Bounds on ground-state correlations in the extended Hubbard model on the tetramerized chain at n = 1

Spin-½ electrons move on an infinite one-dimensional lattice with sites A, B, C and D in each cell. Each cell's bonds, with the far end's cell offset in brackets, are of three types:
  α (in tetramers): A–B, C–D, with t = 1, V = 1
  β (in tetramers): B–C, with t = 1, V = 1
  γ (between tetramers): D–A(1), with t = 0.3, V = 0.3
Each site has two bonds.

  H = Σ_bonds [−t T_ij + V q_i q_j] + Σ_sites (U/2) q_i²,

with T_ij = Σ_σ (c†_iσ c_jσ + h.c.) and q_i = n_i − 1. Here U = 10. There is n = 1 electron per site, and e is the ground-state energy per site. What can be proved about ⟨q(A0)²⟩ and ⟨S(B0)·S(C0)⟩, with S_i the spin at i, and about other local means, in any ground state averaged over the translations and point symmetries of H? Sites are named by position, so B1 is site B of cell 1.

Bounds and proved ranges are rounded outwards (lower ends down, upper ends up). Percentages and ratios come from the printed numbers.

Averaging also over spin rotations and the particle–hole symmetry changes none of the means bounded here. The state's expectation values (moments) have the given density, and obey four more kinds of constraint. Minimizing and maximizing a mean over all symmetric moments that do so is a semidefinite program, whose dual certifies the range.

Positivity: ⟨O†O⟩ ≥ 0 for every O on one bond, and for all linear combinations of the following. Operators are taken from windows: those of radius 0 to 4, counted in bonds, around the sites D0 A1 hold 2, 4, 6, 8 and 10 sites. The largest supplies c_i; b_i. That of radius 3 supplies S_i; {n_i, n_i²}; c_i c_i; c†_i c_j; c_i c_j; q_i c_j; S_i c_j; c†_i c_j c_j. Here a pair i, j is a bond; b_iσ = (2n_i,−σ − 1)c_iσ. Adjoints and all spin components are included. Positivity is also imposed for all O on the sites B0 C0 D0 A1. These involve 832 moments and give e ≥ −0.25460.

Energy: a ground state lies below every trial state. Uncorrelated sites, filled at random so as to minimize just the on-site terms, have energy 0. A Hartree–Fock state (local spins up to 0.49, hardly any net spin) gives e ≤ −0.16965. A matrix-product state of bond dimension 16 gives e ≤ −0.25298. So the moments' energy is held below −0.25298.

Stationarity: ⟨[H, O]⟩ = 0 for every number-conserving O. A search among O of low degree gave 18 independent equations with no new moments, raising the bound to −0.25453.

Stability: the state is a ground state of H − μN for some chemical potential μ, so ⟨O†[H − μN, O]⟩ ≥ 0. This is imposed for linear combinations of one-site operators from the window of radius 3. Particle–hole symmetry allows μ = 0, so they may add or remove particles. For Hermitian O it is the sum rule ⟨[O, [H, O]]⟩ ≥ 0:
  O = q(A1) gives ⟨T(A1,B1)⟩ + 0.3⟨T(D0,A1)⟩ ≥ 0.

The table has the proved ranges as constraints are added, and then as some are weakened again.
constraints | ⟨q(A0)²⟩ | ⟨S(B0)·S(C0)⟩ | seconds
single bonds and energy | 0.0047 to 0.3025 | −0.745 to 0.244 | <0.1
positivity and energy | 0.0345 to 0.0500 | −0.333 to −0.153 | 3
+ stationarity | 0.0399 to 0.0439 | −0.318 to −0.171 | 3
+ stability | 0.0399 to 0.0439 | −0.318 to −0.171 | 3
all four, with the mean-field ceiling −0.16965 | 0.0132 to 0.0568 | −0.702 to 0.233 | 4
no energy ceiling | 0.0000 to 0.0571 | −0.705 to 0.250 | 4
no energy ceiling and no stability | 0.0000 to 1.0000 | −0.713 to 0.250 | 2
For ⟨q(A0)²⟩, stationarity narrows the range by 74%. With no ceiling it is 14 times as wide, and there stability cuts 94% of the range. For ⟨S(B0)·S(C0)⟩, stationarity narrows the range by 18%. With no ceiling it is 6.5 times as wide.

With all constraints, and P_ij = c†_i↑ c†_i↓ c_j↓ c_j↑ + h.c., the proved ranges are these, beside uncertified values.
mean | bonds apart | proved range | best trial state | mean field
⟨q(A0)²⟩ | 0 | 0.0399 to 0.0439 | 0.0418 | 0.0261
⟨q(B0)²⟩ | 0 | 0.0591 to 0.0628 | 0.0604 | 0.0476
⟨T(D0,A1)⟩ | 1 | 0.061 to 0.148 | 0.067 | 0.121
⟨T(B0,C0)⟩ | 1 | 0.357 to 0.482 | 0.400 | 0.432
⟨T(A0,B0)⟩ | 1 | 0.706 to 0.778 | 0.757 | 0.438
⟨S(B0)·S(C0)⟩ | 1 | −0.318 to −0.171 | −0.222 | −0.244
⟨S(A0)·S(B0)⟩ | 1 | −0.666 to −0.583 | −0.644 | −0.249
⟨S(D0)·S(A1)⟩ | 1 | −0.294 to 0.014 | −0.018 | −0.238
⟨S(A0)·S(C0)⟩ | 2 | 0.131 to 0.201 | 0.162 | 0.232
⟨S(C0)·S(A1)⟩ | 2 | −0.013 to 0.179 | 0.015 | 0.232
⟨q(B0) q(C0)⟩ | 1 | −0.0246 to −0.0175 | −0.0198 | −0.0233
⟨q(D0) q(A1)⟩ | 1 | −0.0030 to −0.0005 | −0.0010 | −0.0018
⟨q(A0) q(B0)⟩ | 1 | −0.0409 to −0.0369 | −0.0397 | −0.0240
⟨q(A0) q(C0)⟩ | 2 | −0.0017 to 0.0002 | −0.0008 | −0.0003
⟨q(C0) q(A1)⟩ | 2 | −0.0023 to 0.0021 | −0.00001 | −0.00002
⟨P(B0,C0)⟩ | 1 | 0.0172 to 0.0245 | 0.0196 | 0.0233

The sign of the spin correlation is antiferromagnetic for ⟨S(B0)·S(C0)⟩ and ⟨S(A0)·S(B0)⟩, and ferromagnetic for ⟨S(A0)·S(C0)⟩, and left open for ⟨S(D0)·S(A1)⟩ and ⟨S(C0)·S(A1)⟩. The ranges prove, for instance, ⟨q(B0)²⟩ > ⟨q(A0)²⟩, ⟨T(B0,C0)⟩ > ⟨T(D0,A1)⟩, ⟨T(A0,B0)⟩ > ⟨T(D0,A1)⟩ and ⟨T(A0,B0)⟩ > ⟨T(B0,C0)⟩. They exclude the mean-field value of 7 of these means. The energy itself is known to 0.61% of the 0.25298 gained over the uncorrelated sites: −0.25453 ≤ e ≤ −0.25298.